Two-dimensional H in a harmonic well, odd in z: a lower bound from the local energy, built term by term

An electron moves in the xz plane at distance r from a charge 1 fixed at the origin, and at distance ρ from the z axis. A harmonic trap centred on the origin has frequency 2 along z and 0 across. E is the lowest level that is odd in z. In atomic units
  H = −∇²/2 + V, with V = 2z² − 1/r.
A large variational calculation gives E ≈ 2.05495 (computed), and the continuum for this symmetry starts at 3. The task is to prove a lower bound without a basis set.

The configurations are 0 ≤ ρ ≤ r, and V = −1/r + 2r² − 2ρ². The lowest state is unique and has no nodes beyond those that its symmetry forces, so it is χ times a function of r and ρ², where χ = z. As ∇²χ = 0, ∇²(χf) = χΔf, where Δf = ∇²f + 2∇χ·∇f/χ. Then, off the axis,
  |∇r|² = 1, |∇ρ|² = 1, ∇r·∇ρ = ρ/r, Δr = 3/r, Δρ = 0.

The local energy of φ = χ exp(−S) is
  W = Hφ/φ = V + ΔS/2 − |∇S|²/2.
For any state ψ of this form, integration by parts gives ⟨ψ|H − W|ψ⟩ = ∫|∇ψ − ψ∇φ/φ|²/2 ≥ 0, so E ≥ inf W (Barta's inequality). Here S must be finite inside the region. It may have cusps, but no kink across a line, which would add a delta function to W. W is concave in the coefficients of S, so optimizing them is a convex problem with one constraint for each configuration, and only a few constraints are active. Adding a multiple of f to S changes W at the rate Δf/2 − ∇S·∇f. It can raise the best bound by at most its coefficient times the sum of these rates, weighted by the active constraints' Lagrange multipliers. Limits are for ε → 0⁺. Where W diverges, the constraint is that its leading coefficient is not negative, and the rates are those of that coefficient. The rates use the printed coefficients. Multipliers and optimized values are only computed. The multipliers add up to 1, apart from those where W diverges, and negligible ones are left out. “Proved” means that W ≥ the bound, with its denominators cleared, was verified rigorously for all configurations by Bernstein subdivision. Proved bounds are rounded down, and the gaps and their percentages come from the bounds and E as printed.

Start with S = αr, for which
  W = (3α − 2)/(2r) − α²/2 + 2r² − 2ρ².
With α = 0.7, E ≥ −0.3 is proved, which leaves a gap of 2.4 to the computed E.
At the optimum, the active constraints are:
  (1) r = 1/ε, ρ = 1/ε (far away, perpendicular to the axis): W → −α²/2, multiplier 0.56
  (2) r = 1, ρ = 1 (perpendicular to the axis): W = −α²/2 + 3α/2 − 1, multiplier 0.44
Constraint (2) lies on r = ρ, where
  W = (3α − 2)/(2ρ) − α²/2.

Each new term comes from a scan of simple ones, with constants sized from the variational wave function. Every candidate in turn is added, with all the coefficients roughly optimized, and one is picked by how much of the gap it closes, with a penalty for a long Δf. The other candidates shown are sampled afterwards, favouring those that gain, but leaving out any that beat it or nearly tie. Pairs of the candidates shown are tried too, though some may be skipped. A pair is kept only if it looks clearly better than those tried that include the term picked and have no tiny coefficient. The search also tries dropping a term that it added earlier, or changing any constant in it. These tries are reported only when they are adopted.

Round 1. About 60 candidates are tried for a term βf, including these:
  f = ρ²/(0.5 + r²), Δf = 2/(0.5 + r²) − 16ρ²/(0.5 + r²)² + 8r²ρ²/(0.5 + r²)³.
  f = r(r² − ρ²)/(0.3 + r), Δf = 13r/(0.3 + r) − 7ρ²/(r(0.3 + r)) − 9r²/(0.3 + r)² + 9ρ²/(0.3 + r)² + 2r³/(0.3 + r)³ − 2rρ²/(0.3 + r)³.
  f = ρ⁴/r², Δf = 12ρ²/r² − 16ρ⁴/r⁴. It makes ε²W → −2β² at r = 1/ε, ρ = 1/ε, so β = 0.
  f = ln(2 + r² − ρ²), Δf = 6/(2 + r² − ρ²) − 4r²/(2 + r² − ρ²)² + 4ρ²/(2 + r² − ρ²)².
With all the coefficients optimized again:
  f | rates at (1), (2) | weighted sum | best β | bound
  ρ²/(0.5 + r²) | 0, −2.0 | −0.88 | no gain (meaning under about 1% of what is left to gain)
  r(r² − ρ²)/(0.3 + r) | 3, 2.3 | 2.7 | 0.85 | 1.91
  ln(2 + r² − ρ²) | 1.5, 1.5 | 1.5 | 1.4 | 1.53
Keep r(r² − ρ²)/(0.3 + r), so that S = αr + βr(r² − ρ²)/(0.3 + r).
With β = 0.85 and α = 0.92, E ≥ 1.904 is proved, which leaves a gap of 0.15.
At the optimum, the active constraints are:
  (1) r = 0.72, ρ = 0.72 (perpendicular to the axis): W = −α²/2 + 25α/12 + 36β/17 − 25/18, multiplier 0.53
  (2) r = 1.14, ρ = 0.02 (at 1° to the axis): multiplier 0.47

Round 2. About 60 candidates are tried for a term γf, including these:
  f = ρ²/(r(0.3 + r)), Δf = 2/(r(0.3 + r)) − 5ρ²/(r³(0.3 + r)) − 5ρ²/(r²(0.3 + r)²) + 2ρ²/(r(0.3 + r)³).
  f = r/(2 + ρ²), Δf = 3/(r(2 + ρ²)) − 2r/(2 + ρ²)² − 4ρ²/(r(2 + ρ²)²) + 8rρ²/(2 + ρ²)³.
  f = ρ²/(0.3 + r)², Δf = 2/(0.3 + r)² − 14ρ²/(r(0.3 + r)³) + 6ρ²/(0.3 + r)⁴.
  f = rρ²/(1 + r), Δf = 2r/(1 + r) + 7ρ²/(r(1 + r)) − 9ρ²/(1 + r)² + 2rρ²/(1 + r)³. It makes ε²W → −2γ² at r = 1/ε, ρ = 1/ε, so γ = 0.
  f = rρ²/(0.3 + r), Δf = 2r/(0.3 + r) + 7ρ²/(r(0.3 + r)) − 9ρ²/(0.3 + r)² + 2rρ²/(0.3 + r)³. It makes ε²W → −2γ² at r = 1/ε, ρ = 1/ε, so γ = 0.
With all the coefficients optimized again:
  f | rates at (1), (2) | weighted sum | best γ | bound
  ρ²/(r(0.3 + r)) | −4.0, 0.61 | −1.8 | −0.036 | 1.960
  r/(2 + ρ²) | 0.37, −0.93 | −0.24 | −0.29 | 1.968
  ρ²/(0.3 + r)² | −2.7, 0.48 | −1.2 | −0.058 | 1.954
Keep r/(2 + ρ²), so that S = αr + βr(r² − ρ²)/(0.3 + r) + γr/(2 + ρ²).
With γ = −0.3, β = 0.875 and α = 1.026, E ≥ 1.967 is proved, which leaves a gap of 0.088.
At the optimum, the active constraints are:
  (1) r = 1.34, ρ = 0.71 (at 32° to the axis): multiplier 0.48
  (2) r = 0.58, ρ = 0.58 (perpendicular to the axis): multiplier 0.38
  (3) r = 1.4, ρ = 1.4 (perpendicular to the axis): multiplier 0.14

Round 3. Try other constants in the term r(r² − ρ²)/(0.3 + r), written as r(r² − ρ²)/(k + r):
  k = 0.05: 1.956
  k = 0.1: 1.981
  k = 1: 1.570
  k = 2: 1.281
Keep k = 0.1, so that S = αr + βr(r² − ρ²)/(0.1 + r) + γr/(2 + ρ²).
With γ = −0.54, β = 0.83 and α = 1.004, E ≥ 1.979 is proved, which leaves a gap of 0.076.
At the optimum, the active constraints are:
  (1) r = 0.8, ρ = 0 (along the axis): multiplier 0.58
  (2) r = 1.39, ρ = 0.92 (at 41° to the axis): multiplier 0.25
  (3) r = 1/ε, ρ = 1/ε (far away, perpendicular to the axis): W → 3β − α²/2, multiplier 0.12
  (4) r = 0.15, ρ = 0.15 (perpendicular to the axis): multiplier 0.05
Constraint (1) lies on ρ = 0, where
  W = (6α + 3γ − 4)/(4r) − γr/4 + 2r² + 13βr/(2(0.1 + r)) − 9βr²/(2(0.1 + r)²) + βr³/(0.1 + r)³ − (α + 0.5γ + 3βr²/(0.1 + r) − βr³/(0.1 + r)²)²/2.

Round 4. About 55 candidates are tried for a term δf, including these:
  f = ln(2 + r² − ρ²).
  f = ρ²/(0.5 + r²).
  f = r(r² − ρ²)/(3 + r), Δf = 13r/(3 + r) − 7ρ²/(r(3 + r)) − 9r²/(3 + r)² + 9ρ²/(3 + r)² + 2r³/(3 + r)³ − 2rρ²/(3 + r)³.
  f = (r² − ρ²)²/(0.3 + r)³, Δf = 10000(18r + 21r² + 99ρ² − 10r³ + 210rρ²)(r² − ρ²)/(r(3 + 10r)⁵).
With all the coefficients optimized again:
  f | rates at (1), (2), (3), (4) | weighted sum | best δ | bound
  ln(2 + r² − ρ²) | −0.25, −0.78, 1.5, 1.5 | −0.085 | −0.11 | 1.986
  ρ²/(0.5 + r²) | 0.88, 0.030, 0, 0.86 | 0.56 | 0.040 | 1.998
  r(r² − ρ²)/(3 + r) | 0.25, −0.52, 3, 0.14 | 0.38 | 0.30 | 2.024
  (r² − ρ²)²/(0.3 + r)³ | −0.82, −0.12, 0, 0 | −0.51 | −0.033 | 1.993
Keep r(r² − ρ²)/(3 + r), so that S = αr + βr(r² − ρ²)/(0.1 + r) + γr/(2 + ρ²) + δr(r² − ρ²)/(3 + r).
With δ = 0.3, γ = −0.38, β = 0.697 and α = 0.976, E ≥ 2.023 is proved, which leaves a gap of 0.032.

So far, S = 0.976r + 0.697r(r² − ρ²)/(0.1 + r) − 0.38r/(2 + ρ²) + 0.3r(r² − ρ²)/(3 + r)
gives E ≥ 2.023. The gap is 1.4% of the first one, and 3.4% of the binding energy. Optimized, all the terms give 2.024, and leaving out one that was added earlier would give:
  without r(r² − ρ²)/(0.1 + r): 1.12
  without r/(2 + ρ²): 1.948

The search went further. Those steps are left out, as each gained little or was not proved, but they did lead to a better bound. The best one proved is E ≥ 2.026, which leaves a gap of 0.029, and comes from
  S = 0.98r + 0.698r(r² − ρ²)/(0.1 + r) − 0.42r/(2 + ρ²) + 0.3r(r² − ρ²)/(3 + r) − 0.002ρ⁴/(r³(0.3 + r)).